Quantum energy of scalar vibrations on a two-dimensional net with coordination 2, 3 and 5 at T = 1/4

The infinite net has sites A, B and C in each cell (r₁,r₂). The bonds are A–B, A–B(1,0), A–C(0,−1), B–B(1,0), B–C and their translates, where a bare letter means cell 0. Each site has one displacement u, with mass 1. Bonds have energy ½κ(u − u′)², with κ = 1 on every bond. With ħ and Boltzmann's constant 1, bound W, the excess of the quantum over the classical mean energy per mode.

Bounds are rounded outwards (lower ones down, upper ones up), and the gaps between them come from the printed numbers.

W is the mean of g = T(y coth y − 1), y = 2√x, over the eigenvalues x = ω² of D, the matrix of force constants. As a sum of 2Tx/(x + ν²) over Matsubara frequencies ν, g(x) has derivatives of alternating sign. The absolute entries of D map the site weights (1, 2, 1) to (8, 17, 5), at most 17/2 times as much, so x ≤ 17/2.

Summing the squares in a row of Dᵏ gives the diagonal of D²ᵏ.
At A, D²: 3² + 3×1² = 12; D⁴: 12² + 2×7² + 5² + 7×1² = 274; D⁶: 55² + 2×43² + 23² + 2×11² + 10² + 4×9² + 14×1² = 7932; D⁸: 274² + 2×256² + 111² + 2×92² + 77² + 2×62² + 2×60² + 2×15² + 6×13² + 4×12² + 2×10² + 2² + 18×1² = 258476.
At B, D²: 5² + 5×1² = 30; D⁴: 30² + 2×9² + 3×7² + 9×1² = 1218; D⁶: 189² + 2×71² + 45² + 2×43² + 2×13² + 4×11² + 10² + 2×9² + 14×1² = 52624; D⁸: 1218² + 2×536² + 289² + 2×256² + 2×128² + 2×94² + 2×92² + 77² + 2×62² + 2×17² + 4×15² + 8×13² + 5×2² + 14×1² = 2356558.
At C, D²: 2² + 2×1² = 6; D⁴: 7² + 6² + 5² + 6×1² = 116; D⁶: 45² + 24² + 23² + 2×11² + 4×9² + 14×1² = 3710; D⁸: 289² + 116² + 111² + 2×94² + 4×62² + 2×15² + 4×13² + 2×12² + 4×11² + 2×10² + 18×1² = 144462.

For k = 0, 1, …, the moments mₖ = ⟨xᵏ⟩ begin 1, 10/3, 16, 268/3, 536, 10040/3, 21422, 418456/3. The means of (17/2 − x)xᵏ begin 31/6, 37/3, 140/3, 670/3, 3628/3, 21074/3.

A Gauss, Radau or Lobatto rule replaces the spectrum by a few weighted nodes with the same moments up to order K, fixing none, one or both ends of x's range as nodes. The others are the roots of a polynomial that is orthogonal under the weight which vanishes at those ends. The rule integrates a Hermite interpolant of g, whose remainder has one sign, so rules with a node at 0 give lower bounds and the others upper bounds.
K = 1: Lobatto gives (31/51) g(0) + (20/51) g(17/2), so W ≥ 0.473.
   Gauss gives g(10/3), so W ≤ 0.665.
K = 2: Radau gives (11/36) g(0) + (25/36) g(24/5), so W ≥ 0.587.
   Radau gives (961/1137) g(74/31) + (176/1137) g(17/2) ≈ 0.4443 + 0.1870, so W ≤ 0.632.
K = 3: Lobatto gives (267/1190) g(0) + 0.6911 g(140/37) + 0.08450 g(17/2) ≈ 0 + 0.500 + 0.102, so W ≥ 0.602.
   Gauss, from the roots of 11x² − 81x + 94, gives 0.5778 g((81 − 5√97)/22) + 0.4222 g((81 + 5√97)/22) ≈ 0.2084 + 0.4081, so W ≤ 0.617.
K = 4: Radau, from the roots of 47x² − 402x + 670, gives (41/335) g(0) + 0.54333 g(2.2681) + 0.33428 g(6.2851) ≈ 0 + 0.27529 + 0.33549, so W ≥ 0.6107.
   Radau, from the roots of 267x² − 1735x + 1730, gives 0.5070 g(1.230) + 0.45812 g(5.2682) + 0.03486 g(17/2) ≈ 0.16113 + 0.41133 + 0.04210, so W ≤ 0.6146.
K = 5: Lobatto, from the roots of 2595x² − 20218x + 29510, gives 0.09653 g(0) + 0.51135 g(1.9453) + 0.374665 g(5.84585) + 0.017456 g(17/2) ≈ 0 + 0.23147 + 0.35933 + 0.02108, so W ≥ 0.6118.
   Gauss, from the roots of 123x³ − 1346x² + 3918x − 2512, gives 0.3658 g(0.8924) + 0.37554 g(3.486) + 0.25861 g(6.565) ≈ 0.0894 + 0.2571 + 0.2667, so W ≤ 0.6132.
K = 6: Radau, from the roots of 2512x³ − 30891x² + 109114x − 99798, gives 0.05947 g(0) + 0.4166462 g(1.418693) + 0.3045929 g(4.181237) + 0.2192875 g(6.697442) ≈ 0 + 0.1482385 + 0.2354434 + 0.2289479, so W ≥ 0.61262.
   Radau, from the roots of 72639x³ − 736917x² + 1937069x − 1107826, gives 0.320402 g(0.791804) + 0.375130 g(3.06133) + 0.2974 g(6.292) + 0.007061 g(17/2) ≈ 0.070803 + 0.234993 + 0.298680 + 0.008528, so W ≤ 0.61301.

Gaps are relative to the last row's midpoint, W ≈ 0.613, and some odd K are skipped.
K | W ≥ | W ≤ | gap/W
6 | 0.61262 | 0.61301 | 0.064%
7 | 0.61274 | 0.61289 | 0.024%
8 | 0.612815 | 0.612859 | 0.0072%
10 | 0.6128283 | 0.6128322 | 0.00064%
12 | 0.61283013 | 0.61283056 | 7.0×10⁻⁵%
These rules and 20 exact moments took 0.07 s. The Wigner–Kirkwood series begins 10/9 − 64/45 + 8576/2835 − 34304/4725 ≈ −4.546, with growing terms. At K = 8, knowing only x ≤ 17 gives W ≤ 0.612871, and having no ceiling W ≤ 0.612883, which multiply the gap by 1.3 and 1.5.

Taking diagonal elements on A alone, with moments 1, 3, 12, 55, 274, 1445, …, bounds its kinetic energy per coordinate: 0.41527190 ≤ ⟨p²/2m⟩ ≤ 0.41527206, where classically it is 1/8.